Certified bond orders and spin densities of a seven-site cluster with 12 bonds in the Hubbard model

The seven sites have one orbital each, and the 12 bonds are 1–2–3–4–5–6, 1–6, 2–5, 2–6, 3–5, 3–6, 3–7 and 5–7. The Hamiltonian is H = −t Σ hᵢⱼ + U Σ nᵢ↑nᵢ↓, where hᵢⱼ = Σσ (c†ᵢσ cⱼσ + h.c.) hops along a bond. Here t = 1 and U = 8, so energies are in units of t.

Consider the lowest state of this finite lattice model with eight electrons and total spin S = Sᶻ = 1, or the equal mixture if there are several. We bound its expectation values of 12 local operators X, such as h₁₂, Sᶻ₁, n₄↑n₄↓ and S₃·S₄. A bond's order is ⟨hᵢⱼ⟩/2.

Bounds are rounded outwards (lower ones down, upper ones up, after a tiny safety margin that can shift even round values). Ratios and percentages come from the printed numbers.

The one-electron levels are −3.806, −1.248, 0, 0.722, 1 (twice) and 2.332, so eight free electrons close a shell below a gap of 0.278. A Lanczos vector of spin 1 over 735 determinants shows that the lowest triplet has ⟨H⟩ ≤ 3.3832, against 3.7986 for the best determinant found, a correlation energy of 0.4154. So that triplet's ⟨X⟩ lies between the least and greatest values over all moments that obey its ceiling on ⟨H⟩, make ⟨A†B⟩ a positive semidefinite matrix, and have ⟨A†Z⟩ = 0 for Z = Σnᵢ − 8 and the total Sᶻ − 1 and S⁺. They are also invariant under the eight permutations of the sites that preserve H. A and B run over 1, cᵢσ, nᵢ, nᵢ↑nᵢ↓, cᵢ↑cᵢ↓ and the spins Sᵢ and the families below, together with adjoints, spin-rotated images and i ↔ j.

level | added | moments | ⟨H⟩ ≥ | room under the ceiling | room/correlation energy | seconds for all X
1 | nᵢ↓cᵢ↑ on the 7 sites | 168 | 2.0231 | 1.3601 | 327% | 2.1
2 | Sᶻᵢcⱼ↑ + S⁻ᵢcⱼ↓ on the 12 bonds; Sᶻᵢcₖ↑ + S⁻ᵢcₖ↓ on the 7 pairs i, k two bonds apart | 600 | 3.0841 | 0.2991 | 72% | 13
3 | three-site density matrices, ρ ⪰ 0 on the 21 connected triples; S⁺ᵢcⱼ↓ on the 12 bonds; nᵢcⱼ↑ on the 12 bonds; c†c and cc on all 21 pairs (the D, Q and G conditions) | 1851 | 3.2507 | 0.1325 | 32% | 200
4 | stationarity conditions, ⟨[H, A†B]⟩ = 0, true of any eigenstate, for A and B of the form cᵢ↑ or nᵢ↓cᵢ↑ | 1857 | 3.2597 | 0.1235 | 30% | 160

Each end of each interval on ⟨X⟩ has its own verified certificate.

X | level 1 | level 2 | level 3 | level 4 | symmetry-averaged trial state
h₁₂ | [−0.25, 1.27] | [0.21, 0.95] | [0.328, 0.792] | [0.397, 0.698] | 0.516
h₂₃ | [−0.09, 0.84] | [0.23, 0.61] | [0.350, 0.558] | [0.377, 0.513] | 0.482
h₂₆ | [−0.75, 1.58] | [−0.07, 0.90] | [0.119, 0.645] | [0.166, 0.566] | 0.409
h₃₄ | [0.02, 0.96] | [0.27, 0.71] | [0.330, 0.624] | [0.387, 0.559] | 0.466
h₃₅ | [−0.83, 1.44] | [−0.07, 0.75] | [0.127, 0.565] | [0.184, 0.490] | 0.353
h₁₂ − h₃₅ | [−1.02, 1.60] | [−0.28, 0.77] | [−0.090, 0.510] | [0.017, 0.419] | 0.163
Sᶻ₁ | [−0.31, 0.51] | [−0.31, 0.49] | [−0.263, 0.427] | [−0.256, 0.417] | 0.222
Sᶻ₂ | [−0.31, 0.48] | [−0.22, 0.42] | [−0.144, 0.348] | [−0.136, 0.337] | 0.112
n₂↑n₂↓ | [0.00, 0.46] | [0.06, 0.34] | [0.103, 0.298] | [0.130, 0.261] | 0.220
n₄↑n₄↓ | [−0.01, 0.46] | [0.01, 0.27] | [0.032, 0.199] | [0.049, 0.162] | 0.083
S₃·S₄ | [−0.72, 0.39] | [−0.41, 0.13] | [−0.364, 0.062] | [−0.358, 0.051] | −0.199
S₃·S₅ | [−0.73, 0.73] | [−0.25, 0.20] | [−0.037, 0.179] | [−0.027, 0.164] | 0.139

Level 4 proves that ⟨h₁₂⟩ > ⟨h₃₅⟩. Subtracting level 4's intervals of h₁₂ and h₃₅ would give [−0.093, 0.514], 1.51 times as wide as bounding the difference itself. Stationarity narrows the intervals by 2% for Sᶻ₁ up to 41% for h₃₄.

A worse trial state raises the ceiling. At level 3 the interval for h₃₅ then grows like this:

ceiling raised by | room | interval | width/√room
0 | 0.1325 | [0.127, 0.565] | 1.2
0.1 | 0.2325 | [0.024, 0.646] | 1.3
0.4 | 0.5325 | [−0.240, 0.847] | 1.5
2 | 2.1325 | [−1.246, 1.667] | 2.0

From the first row to the third, the width goes as the room to the power 0.65.